Casimir inequalities for a spin-1 Heisenberg strip with four sites, two squares and three pentagons per cell

Each cell n ∈ ℤ has spins aₙ, bₙ, cₙ and dₙ of length 1 (ħ = 1), and

H = Σₙ [4 (aₙ·cₙ + cₙ·aₙ₊₁ + aₙ·dₙ + bₙ·aₙ₊₁) + 3 bₙ·dₙ + 6 (cₙ·bₙ₊₁ + dₙ·cₙ₊₁)].

Bound the ground-state energy per cell, e, in exact rationals by adding angular momenta.

Bounds and percentage ranges are rounded outwards (lower ends down, upper ends up), but a fraction's decimal after ≈ is rounded to the nearest. The gap and percentages come from the printed bounds.

Averaged over n, let x = ⟨aₙ·cₙ + cₙ·aₙ₊₁⟩/2, y = ⟨aₙ·dₙ + bₙ·aₙ₊₁⟩/2, z = ⟨bₙ·dₙ⟩ and u = ⟨cₙ·bₙ₊₁ + dₙ·cₙ₊₁⟩/2, so that e = 8x + 8y + 3z + 12u. A block here is two groups of spins, with one coupling inside each and one between them. The pairs in a group of total length A add up to [A(A + 1) − Σs(s + 1)]/2, and groups of lengths A ≥ B have a scalar product in [−B(A + 1), AB]. A block's lowest level, averaged over its images under the lattice's symmetries, is a linear inequality on the means, and a linear program combines these.

Single bonds give x ≥ −2, y ≥ −2, z ≥ −2 and u ≥ −2, so e ≥ −16 − 16 − 6 − 24 = −62.

Blocks of three spins:
- c₁·(a₁ + a₂) ≥ −1×(2 + 1), so x ≥ −3/2 (the last optimum had −2).
- a₂·(b₁ + d₂) ≥ −1×(2 + 1), so y ≥ −3/2 (was −2).
- d₁·(b₁ + c₂) ≥ −1×(2 + 1), so z + u ≥ −3 (was −4).
- c₂·(d₁ + b₃) ≥ −1×(2 + 1), so u ≥ −3/2 (was −2).
Then e = 8x + 8y + 3(z + u) + 9u ≥ −12 − 12 − 9 − 27/2 = −93/2 = −46.5. An optimal point is x = −3/2, y = −3/2, z = −3/2, u = −3/2.

Blocks of four spins:
- a₂·(b₁ + c₁ + c₂) ≥ −1×(3 + 1), so 2x + y ≥ −4 (was −9/2).
- a₂·(b₁ + c₁ + d₂) ≥ −1×(3 + 1), so x + 2y ≥ −4 (was −9/2).
- c₂·(d₁ + a₂ + b₃) ≥ −1×(3 + 1), so x + 2u ≥ −4 (was −9/2).
- d₁·(a₁ + b₁ + c₂) ≥ −1×(3 + 1), so y + z + u ≥ −4 (was −9/2).
Then e = (2/3)(2x + y) + (13/6)(x + 2y) + (9/2)(x + 2u) + 3(y + z + u) ≥ −8/3 − 26/3 − 18 − 12 = −124/3 ≈ −41.3333. An optimal point is x = −4/3, y = −4/3, z = −4/3, u = −4/3.

Blocks of five spins:
- c₂·(d₁ + a₂ + a₃ + b₃) ≥ −1×(4 + 1), so x + u ≥ −5/2 (was −8/3).
Then e = (5/2)(x + 2y) + 2(x + u) + (7/2)(x + 2u) + 3(y + z + u) ≥ −10 − 5 − 14 − 12 = −41. An optimal point is x = −1, y = −3/2, z = −1, u = −3/2. Such blocks of six gain nothing in x, y, z and u alone.

Bring in the uncoupled p = ⟨aₙ·bₙ + dₙ·aₙ₊₁⟩/2, q = ⟨aₙ·aₙ₊₁⟩, r = ⟨aₙ·bₙ₊₁ + dₙ·aₙ₊₂⟩/2 and t = ⟨dₙ·bₙ₊₂⟩, which must cancel in the end:
- With d₁ + a₂ + a₃ + b₃ of length 0, 1, 2, 3 or 4, 4 c₂·(d₁ + a₂ + a₃ + b₃) + d₁·a₂ + d₁·a₃ + d₁·b₃ + a₂·a₃ + a₂·b₃ + a₃·b₃ is at least −4, −11, −13, −14 or −14, so 8x + 8u + 2p + q + 2r + t ≥ −14.
- With b₁ + a₂ of length 0, 1 or 2, −a₁·(b₁ + a₂) + b₁·a₂ is at least 0 − 2 = −2, −1 − 1 = −2 or −2 + 1 = −1, so y − p − q ≥ −2.
- With a₁ + a₂ of length 0, 1 or 2, −2 b₂·(a₁ + a₂) + a₁·a₂ is at least 0 − 2 = −2, −2 − 1 = −3 or −4 + 1 = −3, so −2p + q − 2r ≥ −3.
- With d₁ + a₂ of length 0, 1 or 2, −2 b₃·(d₁ + a₂) + d₁·a₂ is at least 0 − 2 = −2, −2 − 1 = −3 or −4 + 1 = −3, so p − 2r − 2t ≥ −3.
Then e = (8x + 8u + 2p + q + 2r + t) + (7/2)y + 3(y + z + u) + (3/2)(y − p − q) + u + (1/2)(−2p + q − 2r) + (1/2)(p − 2r − 2t) ≥ −14 − 21/4 − 12 − 3 − 3/2 − 3/2 − 3/2 = −155/4 = −38.75. An optimal point is x = −23/32, y = −3/2, z = −1, u = −3/2, p = 5/8, q = −1/8, r = 13/16, t = 1.

All two-group blocks of up to six among seven consecutive spins (ordered a₁, b₁, c₁, d₁, a₂, …), with 15 unknowns, give e ≥ −37.8705 from 14 inequalities, a separate certificate that is not printed. The uncoupled p, q, r and t were picked with hindsight, by trying subsets of the means in this program's certificate.

From above, take products of blocks in which two groups at full length are coupled to their least total spin. The projection theorem gives the moments, and a bond between blocks has their product. Periods of 1 and 2 cells were searched.
- Single spins, repeated every cell: point a₁, b₁ up and c₁, d₁ down. Then x = −1, y = (−1 + 1)/2 = 0, z = −1 and u = (−1 + 1)/2 = 0, so e ≤ −11.
- Pairs, repeated every cell: couple b₁ with a₂ to a singlet, so that ⟨b₁·a₂⟩ = −2; likewise d₁ with c₂. Then x = 0, y = (0 − 2)/2 = −1, z = 0 and u = (0 − 2)/2 = −1, so e ≤ −20.
- Up to four spins, repeated every cell: couple b₁ + c₂ (spin 2) with d₁ + a₂ (spin 2) to a singlet, so that, for example, ⟨b₁·d₁⟩ = −3/2. Then x = (−3/2 + 0)/2 = −3/4, y = (0 − 3/2)/2 = −3/4, z = −3/2 and u = (0 − 3/2)/2 = −3/4, so e ≤ −51/2 = −25.5.

Numerically, weighted clusters of 8 spins certify e ≥ −37.197 (0.08 s for the best cluster tried), and a matrix-product state of bond dimension 32 certifies e ≤ −33.317 (3 s). The gap between the rational bounds −37.8705 (from all two-group blocks) and −51/2 is 12.4, about 37% of |e| ≈ 33.317. By the numerical bounds, the rational lower bound's own error is 5 to 37% of that gap.

The matrix-product state has x = −0.73846, y = −1.11444, z = −1.02178, u = −1.28578, p = 0.55877, q = −0.14489, r = 0.58274 and t = 0.81641 (uncertified). Its excess over −155/4, which includes its own error, is the sum of each inequality's slack times its multiplier:

inequality | slack | multiplier | product
8x + 8u + 2p + q + 2r + t ≥ −14 | 0.76062 | 1 | 0.7606
y ≥ −3/2 | 0.38556 | 7/2 | 1.3495
y + z + u ≥ −4 | 0.57800 | 3 | 1.7340
y − p − q ≥ −2 | 0.47168 | 3/2 | 0.7075
u ≥ −3/2 | 0.21422 | 1 | 0.2142
−2p + q − 2r ≥ −3 | 0.57209 | 1/2 | 0.2860
p − 2r − 2t ≥ −3 | 0.76047 | 1/2 | 0.3802

These products, from the rounded means, add up to 5.4320.

With coupling J on the u bonds, e = 8x + 8y + 3z + 2Ju. Keep to coupled pairs. Other blocks then matter too:
- d₁·(a₁ + b₁) ≥ −1×(2 + 1), so y + z ≥ −3.
- a₂·(b₁ + c₁ + c₂ + d₂) ≥ −1×(4 + 1), so x + y ≥ −5/2.

J | optimal x, y, z, u | e ≥
0 to 3 | −3/2, −1, −2, −1 | −26 − 2J
3 to 16 | −1, −3/2, −1, −3/2 | −23 − 3J